Hydrogen in a lens-shaped cavity and an electric field

Hard paraboloids keep an electron to r + z < 2 and r − z < 12, with H = −½∇² − 1/r + 0.05z, in atomic units. Enclose E, the lowest level with L_z = 1, in the 3D continuum.

Bounds are rounded outwards (lower ones down, upper ones up), as are the least and greatest ratios before they are added. Gaps come from the printed numbers.

The cavity runs from z = −6 to 1, so the free atom gives E ≥ −0.125 − 0.3.

With ξ = r + z, η = r − z and ψ = (x + iy) f(ξ)g(η), r(H − ε)ψ/ψ = α(ξ) + β(η) − 1, where
  αf = −ξf″ − 2f′ + (0.0125ξ² − ½εξ)f,
  βg = −ηg″ − 2g′ + (−0.0125η² − ½εη)g.
For positive f and g that vanish at the wall, min α + min β ≥ 1 proves E ≥ ε, and max α + max β ≤ 1 proves E ≤ ε, since (H − ε)ψ/ψ then has one sign (Barta). Put ξ = 2t in f and η = 12t in g, with derivatives in t from now on. When a quotient's numerator and denominator are expanded in t^j(1 − t)^(n − j), it is a weighted mean of the ratios of their coefficients.

At ε = 0.19:
  αf = −½t f″ − f′ − (0.19t − 0.05t²)f, and a finite α needs f″(1) = −2f′(1),
  f = (1 − t)(7 − 5t + t²) = 7 − 12t + 6t² − t³,
  α = (12 − 7.33t + 1.3t² − 0.44t³ + 0.05t⁴)/(7 − 5t + t²),
  with ratios 12/7 ≈ 1.7143, 40.67/23 ≈ 1.7683, 51.31/28 ≈ 1.8325, 28.17/15 ≈ 1.8780, 5.58/3 ≈ 1.8600.
  3βg = −0.25t g″ − 0.5g′ − (3.42t + 5.4t²)g, and a finite β needs g″(1) = −2g′(1),
  g = (1 − t)(1 + 5t + 7t² + 3t³ − t⁴ − 17t⁵ + 9t⁶) = 1 + 4t + 2t² − 4t³ − 4t⁴ − 16t⁵ + 26t⁶ − 9t⁷,
  β = (−2 − 8.42t − 15.5t² − 23.94t³ + 98.94t⁴ − 138.78t⁵ + 63.54t⁶ + 61.02t⁷ − 48.6t⁸)/[3(1 + 5t + 7t² + 3t³ − t⁴ − 17t⁵ + 9t⁶)],
  with ratios −2/3 ≈ −0.6667, −24.42/39 ≈ −0.6262, −130.44/210 ≈ −0.6211, −405.76/618 ≈ −0.6566, −687.96/1092 ≈ −0.6300, −699.12/1140 ≈ −0.6133, −463.88/660 ≈ −0.7028, −120.12/189 ≈ −0.6356, −13.74/21 ≈ −0.6543.
Since 1.714 − 0.703 > 1, E ≥ 0.19.

At ε = 0.27:
  αf = −½t f″ − f′ − (0.27t − 0.05t²)f,
  f = (1 − t)(5 − 4t + t²) = 5 − 9t + 5t² − t³,
  α = (9 − 7.35t + 1.33t² − 0.47t³ + 0.05t⁴)/(5 − 4t + t²),
  with ratios 9/5 ≈ 1.800, 28.65/16 ≈ 1.791, 33.28/19 ≈ 1.752, 16.14/10 ≈ 1.614, 2.56/2 ≈ 1.280.
  15βg = −1.25t g″ − 2.5g′ − (24.3t + 27t²)g,
  g = (1 − t)(1 + 6t + 11t² + 9t³ − 8t⁴ − 21t⁵ + 12t⁶) = 1 + 5t + 5t² − 2t³ − 17t⁴ − 13t⁵ + 33t⁶ − 12t⁷,
  β = (−12.5 − 74.3t − 192.8t² − 24.3t³ + 376.8t⁴ − 888.6t⁵ + 726.3t⁶ + 275.4t⁷ − 324t⁸)/[15(1 + 6t + 11t² + 9t³ − 8t⁴ − 21t⁵ + 12t⁶)],
  with ratios −12.5/15 ≈ −0.833, −174.3/210 ≈ −0.830, −1062.9/1215 ≈ −0.875, −3441.4/3855 ≈ −0.893, −6112.2/7230 ≈ −0.845, −6780.9/7845 ≈ −0.864, −4724/4650 ≈ −1.016, −1329/1350 ≈ −0.984, −138/150 ≈ −0.920.
Since 1.80 − 0.83 < 1, E ≤ 0.27.

Polynomials fitted to flatten α and β do better, and are checked exactly. Numerical solutions guide the fits and each ε. The ranges are taken at ε ≈ E, and gaps are relative to the rise 0.351 above the free level. Degree 2 gave no enclosure.
degree | range of α | range of β | lower | upper | relative gap | seconds
3 | 0.062 | 1.5 | −0.08 | 0.54 | 1.8 | 0.2
4 | 0.0028 | 0.24 | 0.188 | 0.261 | 0.21 | 0.2
6 | 1.2e-5 | 0.064 | 0.216 | 0.236 | 0.057 | 0.2
8 | 2.3e-8 | 0.0041 | 0.2256 | 0.2269 | 0.0037 | 0.2
11 | 5.7e-13 | 2.3e-5 | 0.2262621 | 0.2262685 | 1.8e-5 | 0.2
15 | 3.7e-15 | 1.9e-9 | 0.22626533067 | 0.22626533120 | 1.5e-9 | 0.2
α and β approach the separation constants 1.767 and −0.767 (uncertified).

Varying the coefficient of z:
coefficient of z | lower | upper
−0.05 | 0.53636 | 0.53637
0 | 0.38708 | 0.38709
0.05 | 0.22626 | 0.22627
0.1 | 0.05561 | 0.05562
E is concave in that coefficient, so at 0.05 the chords give −3.42 ≤ ⟨z⟩ ≤ −3.21.